Proving Temple's hypothesis for ¹Σ⁺, ³Σ⁺ and ³Π in BeHeH⁵⁺ (line, R = 1 bohr)

Two electrons move in the continuum around fixed nuclei: Be, H and He lie on a line in that order, with spacing R, where R = 1. In atomic units Ĥ = h₁ + h₂ + 1/r₁₂, with h = −∇²/2 − 4/r_Be − 1/r_H − 2/r_He. Energies omit the nuclear repulsion, 2/1 + 4/1 + 8/2 = 10. The point group is C∞v, of whose rotations about the z axis only multiples of 45° are used to sort the states. In each of the sectors ¹Σ⁺ (totally symmetric), ³Σ⁺ and ³Π (transforming like x), the levels are E₀ ≤ E₁ ≤ …, with each multiplet counted once. How much repulsion must a bound on E₁ keep for Temple's inequality to bound E₀?

Bounds are rounded outwards (lower ones and ρ down, upper ones up). Gaps and widths come from the printed numbers, and the gaps are rounded up.

For a normalized ψ of K symmetrized correlated Gaussians, λ = ⟨Ĥ⟩ is an upper bound and r = (Ĥ − λ)ψ is the residual. If λ < ρ ≤ E₁, then (Ĥ − E₀)(Ĥ − ρ) ≥ 0, which gives Temple's E₀ ≥ λ − ‖r‖²/(ρ − λ). Even with half its kinetic energy, h is certified to stay above −19.9. So with T the electrons' kinetic energy and any s > 0, Ĥ + c ≥ (T + s)/2 for c = 39.8 + s/2. Dividing the product by Ĥ + c discounts the residual's short wavelengths, and gives the weighted bound E₀ ≥ λ − μ(ρ + c)/(ρ − λ) for a certified μ ≥ 2⟨r|(T + s)⁻¹|r⟩. Both norms are rounded up far enough to cover the rounding of λ.

The states of h below −1.26 are counted by the eigenvalues above 1 of its Birman–Schwinger kernel. Expanding that in 1950 Sturmians, with a bound on the rest, shows that eigenvalue number 28 is at most 0.972, so there are only 27: 9×σ + 5×π + 3×δ + φ. Gaussian orbitals |i⟩ approximate those, and 2×π + 3×σ more, marked °, allow for correlation. Bounds on their residuals prove h ≥ Σ eᵢ|i⟩⟨i| − 1.26(1 − P), where P projects on all 34. These are the main ones used below, with their radius about the centre of charge, their mean inverse distance from each kind of centre (which shows where they sit) and their e:

orbital | √⟨r²⟩ | ⟨1/r_Be⟩ | ⟨1/r_H⟩ | ⟨1/r_He⟩ | e
1σ | 0.812 | 3.98 | 1.03 | 0.51 | −10.027
2σ | 1.09 | 0.83 | 1.57 | 1.54 | −5.471
3σ | 1.31 | 0.95 | 1.22 | 1.51 | −3.984
1π | 1.28 | 1.05 | 0.88 | 0.55 | −3.789
4σ | 1.8 | 1.08 | 0.61 | 0.41 | −3.315
2π | 1.8 | 0.65 | 0.71 | 0.72 | −2.638
5σ | 2.2 | 0.57 | 0.73 | 0.60 | −2.450
3π | 2.6 | 0.53 | 0.50 | 0.37 | −1.962
6σ | 2.8 | 0.47 | 0.54 | 0.61 | −1.864
4π | 2.5 | 0.48 | 0.48 | 0.52 | −1.648
5π | 3.4 | 0.39 | 0.40 | 0.40 | −1.475
10σ° | 1.6 | 1.67 | 1.40 | 1.26 | −0.788
11σ° | 1.9 | 1.01 | 0.96 | 2.14 | −0.705
7π° | 1.8 | 1.69 | 0.89 | 0.54 | −0.309

Without repulsion a configuration has its bare energy, the sum of its e. A state with an electron outside P is only known to lie above −10.027 − 1.26 = −11.287, a ceiling on every bound from these orbitals. Bazley's projection restores part of the repulsion: by Cauchy–Schwarz, 1/r₁₂ is at least the operator that is (Q r₁₂ Q)⁻¹ on a set Q of configurations and 0 elsewhere, so that replacement lowers every level. A bound is set either by an eigenvalue of the matrix inside Q or by something left outside. Q starts from the lowest two configurations. Each later step adds the lowest one outside if that holds the bound down, and otherwise the one that gains most at that step. The first few give a certificate: with their bare energies D on a diagonal and a rounded matrix M ≥ Q r₁₂ Q, completing squares in D + M⁻¹ − x leaves as many negative ones as there are eigenvalues below x. That is done with the exact M⁻¹ and shown rounded, without terms under 0.0005, and rounding M and x can leave it a little below the table's row for the same configurations. The conclusions use each table's last row, and not these short certificates. Each table also shows how far below λ the two bounds on E₀ fall with that ρ, rounded up.

¹Σ⁺ has 12·13/2 (σ⊗σ) + 7·8/2 (π⊗π) + 3·4/2 (δ⊗δ) + 1·2/2 (φ⊗φ) = 113 configurations. With K = 128 (15 s), λ = −17.7229746, ‖r‖² = 1.40, s = 10, c = 44.8 and μ = 6.03×10⁻⁶.

added to Q | its bare energy | ρ set by | ρ | ρ − λ | Temple gap | weighted gap
nothing |  | 1σ 2σ | −15.498 | 2.2249746 | 0.630 | 0.0000795
(1σ)² | −10.027 − 10.027 = −20.054 | 1σ 2σ | −15.498 | 2.2249746 | 0.630 | 0.0000795
1σ 2σ | −10.027 − 5.471 = −15.498 | Q's matrix | −14.836 | 2.8869746 | 0.485 | 0.0000626
1σ 3σ | −10.027 − 3.984 = −14.011 | Q's matrix | −14.794 | 2.9289746 | 0.478 | 0.0000618
1σ 5σ | −10.027 − 2.450 = −12.477 | Q's matrix | −14.790 | 2.9329746 | 0.478 | 0.0000617
(2σ)² | −5.471 − 5.471 = −10.942 | Q's matrix | −14.786 | 2.9369746 | 0.477 | 0.0000617
1σ 6σ | −10.027 − 1.864 = −11.891 | Q's matrix | −14.784 | 2.9389746 | 0.477 | 0.0000616
all 113 |  | Q's matrix | −14.759 | 2.9639746 | 0.473 | 0.0000612

Dropping the repulsion already gives ρ > λ. For the first three, with x = −14.795:

rows of M | rows of M⁻¹, to four decimals | diagonal of D + M⁻¹ − x
0.552  −0.097  −0.066 | 1.8543  0.1572  0.1259 | −3.4047
−0.097  1.536  −0.489 | 0.1572  0.7354  0.2337 | 0.0324
−0.066  −0.489  1.583 | 0.1259  0.2337  0.7092 | 1.4932

The quadratic form is about −3.405(v₁ − 0.046v₂ − 0.037v₃)² + 1.498(v₃ + 0.160v₂)² + 0.0013v₂². Outside Q nothing is below 1σ 4σ at −13.342, so E₁ ≥ −14.795, against the table's −14.794.

³Σ⁺ has 12·11/2 (σ⊗σ) + 7·6/2 (π⊗π) + 3·2/2 (δ⊗δ) = 90 configurations. With K = 256 (45 s), λ = −14.796500, ‖r‖² = 0.900, s = 10, c = 44.8 and μ = 6.06×10⁻⁶.

added to Q | its bare energy | ρ set by | ρ | ρ − λ | Temple gap | weighted gap
nothing |  | 1σ 3σ | −14.011 | 0.785500 | 1.15 | 0.000238
1σ 2σ | −10.027 − 5.471 = −15.498 | 1σ 3σ | −14.011 | 0.785500 | 1.15 | 0.000238
1σ 3σ | −10.027 − 3.984 = −14.011 | 1σ 4σ | −13.342 | 1.454500 | 0.619 | 0.000132
1σ 4σ | −10.027 − 3.315 = −13.342 | Q's matrix | −13.327 | 1.469500 | 0.613 | 0.000130
1σ 6σ | −10.027 − 1.864 = −11.891 | Q's matrix | −13.309 | 1.487500 | 0.606 | 0.000129
1σ 10σ° | −10.027 − 0.788 = −10.815 | Q's matrix | −13.299 | 1.497500 | 0.602 | 0.000128
1σ 11σ° | −10.027 − 0.705 = −10.732 | Q's matrix | −13.285 | 1.511500 | 0.596 | 0.000127
all 90 |  | Q's matrix | −13.247 | 1.549500 | 0.581 | 0.000124

Dropping the repulsion already gives ρ > λ. For the first three, with x = −13.328:

rows of M | rows of M⁻¹, to four decimals | diagonal of D + M⁻¹ − x
1.576  −0.443  −0.017 | 0.6872  0.1868  0.0184 | −1.4828
−0.443  1.637  −0.076 | 0.1868  0.6632  0.0382 | −0.0198
−0.017  −0.076  1.404 | 0.0184  0.0382  0.7145 | 0.7005

The quadratic form is about −1.483(v₁ − 0.126v₂ − 0.012v₃)² + 0.701(v₃ + 0.058v₂)² + 0.0014v₂². Outside Q nothing is below 1σ 5σ at −12.477, so E₁ ≥ −13.328, against the table's −13.327.

³Π has 12·7 (σ⊗π) + 7·3 (π⊗δ) + 3·1 (δ⊗φ) = 108 configurations. With K = 256 (74 s), λ = −12.929750, ‖r‖² = 1.02, s = 10, c = 44.8 and μ = 2.04×10⁻⁵. This ψ also reaches ³Φ, which Bazley's bound puts above −11.287.

added to Q | its bare energy | ρ set by | ρ | ρ − λ | Temple gap | weighted gap
nothing |  | 1σ 2π | −12.665 | 0.264750 | 3.86 | 0.002477
1σ 1π | −10.027 − 3.789 = −13.816 | 1σ 2π | −12.665 | 0.264750 | 3.86 | 0.002477
1σ 2π | −10.027 − 2.638 = −12.665 | Q's matrix | −12.126 | 0.803750 | 1.27 | 0.000830
1σ 5π | −10.027 − 1.475 = −11.502 | Q's matrix | −12.115 | 0.814750 | 1.26 | 0.000819
1σ 7π° | −10.027 − 0.309 = −10.336 | Q's matrix | −12.098 | 0.831750 | 1.23 | 0.000803
1σ 4π | −10.027 − 1.648 = −11.675 | Q's matrix | −12.086 | 0.843750 | 1.21 | 0.000791
4σ 2π | −3.315 − 2.638 = −5.953 | Q's matrix | −12.085 | 0.844750 | 1.21 | 0.000791
all 108 |  | Q's matrix | −12.075 | 0.854750 | 1.20 | 0.000782

Dropping the repulsion already gives ρ > λ. For the first three, with x = −12.116:

rows of M | rows of M⁻¹, to four decimals | diagonal of D + M⁻¹ − x
1.268  −0.268  −0.070 | 0.8153  0.1179  0.0315 | −0.8847
−0.268  1.961  −0.405 | 0.1179  0.5401  0.0682 | −0.0089
−0.070  −0.405  3.329 | 0.0315  0.0682  0.3093 | 0.9233

The quadratic form is about 0.923(v₃ + 0.034v₁ + 0.074v₂)² − 0.886(v₁ − 0.131v₂)² + 0.0012v₂². Outside Q nothing is below 1σ 3π at −11.989, so E₁ ≥ −12.116, against the table's −12.115.

Below, E₀ is enclosed by λ and the smallest gap. Separate Ritz calculations bound E₁ from above. The width of E₀'s enclosure is given relative to the ionization energy (the ion's ground energy, from a separate trial function, less this level's upper bound: −10.023 + 17.722 = 7.699 for ¹Σ⁺, −10.023 + 14.796 = 4.773 for ³Σ⁺, −10.023 + 12.929 = 2.906 for ³Π).

sector | leading configurations of E₀ → E₁ (uncertified) | E₀ | width | E₁ | E₁ − E₀
¹Σ⁺ | (1σ)² (98%) → 1σ 2σ (94%) | [−17.7230358, −17.7229746] | 0.00079% | [−14.759, −14.725] | [2.963, 2.999]
³Σ⁺ | 1σ 2σ (97%) → 1σ 3σ (96%) | [−14.796624, −14.796500] | 0.0026% | [−13.247, −13.213] | [1.549, 1.584]
³Π | 1σ 1π (95%) → 1σ 2π (93%) | [−12.930532, −12.929750] | 0.027% | [−12.075, −12.050] | [0.854, 0.881]

The second Ritz value of ψ's Gaussians, −14.708 in ¹Σ⁺, is above E₁ and would be a false ρ. The lowest triplet is ³Σ⁺, as the same methods give ³Π ≥ −12.930532, ³Δ ≥ −11.692 and at least −11.287 in every other sector.